A two-electron GaSb quantum dot in a magnetic field

Two electrons move in a continuous plane with ħω₀ = 5 meV of parabolic confinement and a perpendicular field of 0.5 T. GaSb is modelled by one band with m* = 0.041, dielectric constant 15.7 and |g*| = 9, taking 1 hartree = 27211.4 meV and μ_B = 0.057884 meV/T as exact. Is the ground state a singlet or a triplet?

Bounds on ε, on energies and on the fields at which levels change order are rounded outwards (lower ones down, upper ones up). Percentages come from the printed bounds.

In meV, ½ħω_c = 0.057884 × 0.5/0.041 = 0.70590, ħω = √(5² + 0.70590²) = 5.0496, and the effective hartree is 27211.4 × 0.041/15.7² = 4.5262. So the relative motion is p² + r²/4 + λ/r with λ = √(4.5262/5.0496) = 0.94676. If λ/r raises its lowest level of angular momentum m by ε, the energy is 5.0496(2 + m + ε) − 0.70590m, less 9 × 0.057884 × 0.5 = 0.2605 for the triplets of odd m. Only m ≥ 0 can win.

In the free state, Bazley gives ε ≥ min(λ/⟨r⟩, 2), and first order ε ≤ λ⟨r⟩/(2m + 1). The tangent 1/r ≥ 3/2a − r²/2a³ leaves an oscillator.
m | ⟨r⟩ | Bazley | a | tangent | first order
0 | √(π/2) | 0.755 | 1.6 | 0.8876 + 1(√0.5377 − 1), so 0.620 | 1.187
1 | (3/2)√(π/2) | 0.503 | 2.1 | 0.6763 + 2(√0.7955 − 1), so 0.460 | 0.594
2 | (15/8)√(π/2) | 0.402 | 2.5 | 0.5681 + 3(√0.8788 − 1), so 0.380 | 0.445

Now let f be that state times n powers of r. Rayleigh–Ritz gives upper bounds, and the inner projection λ/r ≥ λ|g⟩⟨g|r|g⟩⁻¹⟨g|, on the functions g = (free Hamiltonian − energy)f, gives lower ones.
m | at λ = 0 | simple bounds | n = 8
0 | 10.099 | [13.911, 16.094] | [14.92687, 14.92688]
1 | 14.182 | [16.722, 17.182] | [17.04116, 17.04117]
2 | 18.787 | [20.816, 21.034] | [20.98490, 20.98491]
The tangent at a = 2.9 puts m = 3 above 24.542 even with the Zeeman term, and rises by about 4.1 for each further m. So the ground state is the m = 0 singlet, with the m = 1 triplet 2.11428 to 2.11430 meV higher. The simple bounds already decide among the listed m.

The first five m have these energies at other fields, where a higher m may lie lower.
B (T) | ħω | λ | m = 0 | m = 1 | m = 2 | m = 3 | m = 4
0 | √(25 + 0²) = 5.000 | 0.9514 | [14.799, 14.800] | [17.844, 17.845] | [22.187, 22.188] | [26.838, 26.839] | [31.615, 31.616]
0.125 | √(25 + 0.17648²) = 5.0031 | 0.9511 | [14.807, 14.808] | [17.612, 17.613] | [21.847, 21.848] | [26.260, 26.261] | [30.928, 30.929]
0.25 | √(25 + 0.3530²) = 5.012 | 0.9503 | [14.831, 14.832] | [17.401, 17.402] | [21.533, 21.534] | [25.714, 25.715] | [30.280, 30.281]
0.75 | √(25 + 1.059²) = 5.111 | 0.9411 | [15.083, 15.084] | [16.759, 16.760] | [20.537, 20.538] | [23.846, 23.847] | [28.063, 28.064]
1 | √(25 + 1.4118²) = 5.1955 | 0.9334 | [15.300, 15.301] | [16.555, 16.556] | [20.188, 20.189] | [23.095, 23.096] | [27.172, 27.173]
1.5 | √(25 + 2.118²) = 5.430 | 0.9130 | [15.897, 15.898] | [16.360, 16.361] | [19.765, 19.766] | [21.932, 21.933] | [25.793, 25.794]

These selected pairs of levels provably change order:
m | n | between (T) | width/upper end | time
0 and 1 | 2 | 1.8057 and 1.8123 | 0.36% | 0.32 s
0 and 1 | 3 | 1.81020 and 1.81049 | 0.016% | 0.31 s
0 and 1 | 4 | 1.81039 and 1.81042 | 0.0017% | 0.29 s
1 and 3 | 8 | 9.60890 and 9.60891 | 0.00010% | 0.35 s